One electron on the bare nuclei of C₄H₅F₃O (SMILES C=C(CO)C(F)(F)F)

The 13 nuclei of C₄H₅F₃O are fixed by this idealized Z-matrix, in bohr and degrees:
C1
C2 C1 2.55
C3 C2 2.85 C1 125
O4 C3 2.7 C2 111 C1 0
C5 C2 2.85 C1 123 C3 180
F6 C5 2.55 C2 111 C1 120
F7 C5 2.55 C2 113 C1 0
F8 C5 2.55 C2 111 C1 −120
H9 C1 2.05 C2 122 C3 180
H10 C1 2.05 C2 121 C3 0
H11 C3 2.05 C2 110 C1 120
H12 C3 2.05 C2 110 C1 −120
H13 O4 1.85 C3 107 C2 180
One nonrelativistic electron in ℝ³ has H = −½Δ − Σ Zᵢ/rᵢ in atomic units. We enclose the deepest levels of this ion, C₄H₅F₃O⁶³⁺.

Bounds are rounded outwards (lower ones down, upper ones up). Percentages come from the printed numbers.

Near a nucleus Z, the other 12 attract by Φ + U₁ + U₂ + …, where the multipole Uₗ has the angular mean square (Mₗrˡ)²/(2l+1), so M₁ is the field. Its 1s level should be near e = −Z²/2 − Φ. Distances are shown rounded, but all sums use them unrounded.
F6 and F8: Φ = 6/6.47 + 6/4.45 + 6/5.45 + 8/7.93 + 6/2.55 + 9/4.10 + 9/4.12 + 1/7.04 + 1/8.17 + 1/6.13 + 1/4.89 + 1/8.94 ≈ 11.861, so e ≈ −52.361. The fields at F6, 0.92 from C5, 0.54 from F7, 0.53 from F8, 0.30 from C2 and 8 more, combine to M₁ = 2.36; M₂ = 0.517 and M₃ = 0.146.
F7: Φ = 6/5.24 + 6/4.51 + 6/7.003 + 8/9.08 + 6/2.55 + 2×9/4.10 + 1/4.67 + 1/7.29 + 2×1/7.56 + 1/10.6 ≈ 11.673, so e ≈ −52.173. The fields, 0.92 from C5, 0.54 from F6, 0.54 from F8, 0.30 from C2 and 8 more, combine to M₁ = 2.37; M₂ = 0.527 and M₃ = 0.150.

Cutting space into disjoint balls and their exterior, with Neumann conditions, lowers every level. For a nucleus alone in a ball of radius d, the slopes of hydrogen's regular s and p solutions at Zd give floors, in units of Z²: F (d = 1) has its first two levels above −0.501×81 and −0.149×81; O (d = 0.7) has no level under −0.503×64; C (d = 0.7) has no level under −0.522×36; H (d = 0.5) has no level under −3.056. In O4's ball the others attract by at most Σ Z/(distance − 0.7) ≈ 6/4.60 + 6/3.87 + 6/2 + 6/6.41 + 2×9/7.23 + 9/8.38 + 1/6.65 + 1/3.97 + 2×1/3.17 + 1/1.15, which rounds up to 12.3. The exterior's potential is harmonic, so it is lowest on some ball's surface. For each ball, here are that attraction, the floors under its first two levels, and the floor under the potential on its surface.
ball | others | first | second | surface
C1 | 15.1 | −33.9 | – | −23.7
C2 | 19.5 | −38.3 | – | −28.1
C3 | 17.2 | −36.0 | – | −25.8
O4 | 12.3 | −44.5 | – | −23.8
C5 | 22.6 | −41.4 | – | −31.2
F6, F8 | 15.9 | −56.5 | −28.0 | −24.9
F7 | 15.7 | −56.3 | −27.8 | −24.7
H11 (the worst H) | 16.2 | −19.3 | – | −18.2
So at most 3 levels lie under ρ = −44.5, set by O4's first level, and the ground energy is at least −56.5, against −2048 for the united atom. The balls tried give no ρ a full hartree above the 1s levels of C and O, so those aren't enclosed.

With that count, Temple's lower bound lies about σ²/(−44.5 − e) under the energy of a trial function with variance σ². A plain 1s has σ² ≈ M₁²/Z² + 9M₂²/2Z⁴ + 45M₃²/Z⁶. The factor 1 + Σ Uₗ(1/(lZ²) + r/((l+1)Z)), over l ≤ L, cancels those multipoles and gains about 9M₁²/4Z⁴ + 15M₂²/2Z⁶ + 525M₃²/8Z⁸.
F6 and F8: σ² ≈ 2.36²/81 + 0.517²/1458 + 0.146²/11810 ≈ 0.069, and with every remainder bounded it is at most 0.070, costing 0.070/7.86 = 0.0089. Polarizing gains 0.0019 + 3.8×10⁻⁶ + 3.2×10⁻⁸, and leaves σ² ≤ 0.00031, 3.1×10⁻⁵, 2.8×10⁻⁵ for L = 1, 2, 3.
F7: σ² ≈ 2.37²/81 + 0.527²/1458 + 0.150²/11810 ≈ 0.070, and with every remainder bounded it is at most 0.070, costing 0.070/7.67 = 0.0091. Polarizing gains 0.0019 + 3.9×10⁻⁶ + 3.4×10⁻⁸, and leaves σ² ≤ 0.00032, 3.1×10⁻⁵, 2.8×10⁻⁵ for L = 1, 2, 3.

Lehmann's method treats the 3 functions together: if (H−λ)(H−ρ) is negative on the span of m of them, m levels lie between λ and ρ. Terms between sites are bounded by Cauchy–Schwarz. This and Ritz's upper bounds take 0.4 s of interval arithmetic. The table has each level's enclosure without polarization, its widths before rounding as L grows, and the best enclosure.
level | near | L=0 | widths at L=1, 2, 3 | best | width/Φ
1 | F6/F8 | [−52.3698, −52.3609] | 4×10⁻⁵, 3×10⁻⁶, 3×10⁻⁶ | [−52.362896, −52.362892] | 3×10⁻⁵%
2 | F6/F8 | [−52.3698, −52.3609] | 4×10⁻⁵, 3×10⁻⁶, 3×10⁻⁶ | [−52.362896, −52.362892] | 3×10⁻⁵%
3 | F7 | [−52.1826, −52.1733] | 4×10⁻⁵, 4×10⁻⁶, 3×10⁻⁶ | [−52.175339, −52.175335] | 3×10⁻⁵%

F6 and F8, 4.12 apart, have an element of H − e of at most 2×10⁻⁹ between their functions. Levels 1 and 2 aren't resolved, and differ by at most 4.0×10⁻⁶. The F levels spread over at least 0.187, from F6/F8 up to F7. To more digits F7's e is in [−52.1733987, −52.1733986], so level 3 lies between 0.00193 and 0.00195 below it. The balls' −56.5 was 7.9% too low.